A stack of three layers of electrons

Fermions with the Coulomb interaction fill parallel planes, each with density 1/(πr_s²) and a neutralizing background in that plane, with no tunnelling. In Hartree units, we bound the ground-state energy per particle, ε, for d = 1, 2 and 5.

Layer | Height z | Charge | r_s | Flavours | Principal masses
1 | 0 | −1 | 3 | 2 | 5, 45
2 | d | −1 | 1.5 | 1 | 1
3 | 2d | −1 | 3 | 4 | 1

Bounds on ε are rounded outwards (lower ones down, upper ones up). Gaps and the trial's gain come from the printed numbers.

A layer with ν flavours has kinetic energy at least t = 1/(ν m r_s²), and its Fermi sea has the exchange energy −8/(3π√ν r_s), with m the masses' geometric mean and exchange reduced by the ellipse. From above, each layer is independently a sea, a polarized sea or a crystal (a polarized determinant of Gaussians on a triangular lattice). Let x be its share of the particles.

Layer | Share x | t | Exchange | Best state | Kinetic | Potential
1 | 1/6 | 0.00370 | −0.186 | crystal | 0.0292 | −0.3377
2 | 4/6 | 0.4444 | −0.566 | sea | 0.4444 | −0.5659
3 | 1/6 | 0.0278 | −0.141 | polarized | 0.1111 | −0.2829
So Σxt = 0.3015 and ε ≤ −0.161.

From below (Onsager, Lieb–Narnhofer), smear each charge of layer i, and its background, over a ball of radius Rᵢ, and let zᵢⱼ be the layers' distances. By Newton's theorem that can only lower repulsion. The smeared energy is positive, once the self-energies 3x/(5R) are added. A sheet's potential is −2πn|z|, so unsmearing the backgrounds costs xᵢ⟨|zᵢⱼ + h − h′| − zᵢⱼ⟩/r_s,j² for each ordered pair of layers, h and h′ being heights in their balls. Within a layer that's 18xR/(35r_s²). For hollow shells 3/5 and 18/35 become 1/2 and 2/3.

d = 1 | 1 | 2 | 3
R | 1.67 | 1.43 | 1.67
R/r_s | 0.56 | 0.95 | 0.56
self-energy | 0.0599 | 0.2797 | 0.0599
own background | 0.0159 | 0.2179 | 0.0159
The overlap 1–2 (1.67 + 1.43 > 1) costs 0.0235, 2–3 (1.43 + 1.67 > 1) costs 0.0235 and 1–3 (1.67 + 1.67 > 2) costs 0.0006. So ε ≥ 0.3015 − 0.3995 − 0.2497 − 0.0476, which certifies −0.396.

d = 2 | 1 | 2 | 3
R | 2.25 | 1.54 | 2.25
R/r_s | 0.75 | 1.0 | 0.75
self-energy | 0.0444 | 0.2597 | 0.0444
own background | 0.0214 | 0.2347 | 0.0214
The overlap 1–2 (2.25 + 1.54 > 2) costs 0.0059 and 2–3 (1.54 + 2.25 > 2) costs 0.0059. The remaining overlap 1–3 costs less than 0.0001. So ε ≥ 0.3015 − 0.3485 − 0.2775 − 0.0119, which certifies −0.337.

d = 5 | 1 | 2 | 3
R | 3.24 | 1.62 | 3.24
R/r_s | 1.1 | 1.1 | 1.1
self-energy | 0.0309 | 0.2469 | 0.0309
own background | 0.0309 | 0.2469 | 0.0309
No two layers' balls overlap. So ε ≥ 0.3015 − 0.3087 − 0.3087, which certifies −0.316.

ε ≥ | d = 1 | d = 2 | d = 5
equal shells | −0.429 (R = 1.2) | −0.374 (R = 1.39) | −0.366 (R = 1.5)
unequal shells | −0.427 | −0.362 | −0.340
unequal balls | −0.396 | −0.337 | −0.316
best gap/0.463, the trial's gain over Σxt | 51% | 38% | 33%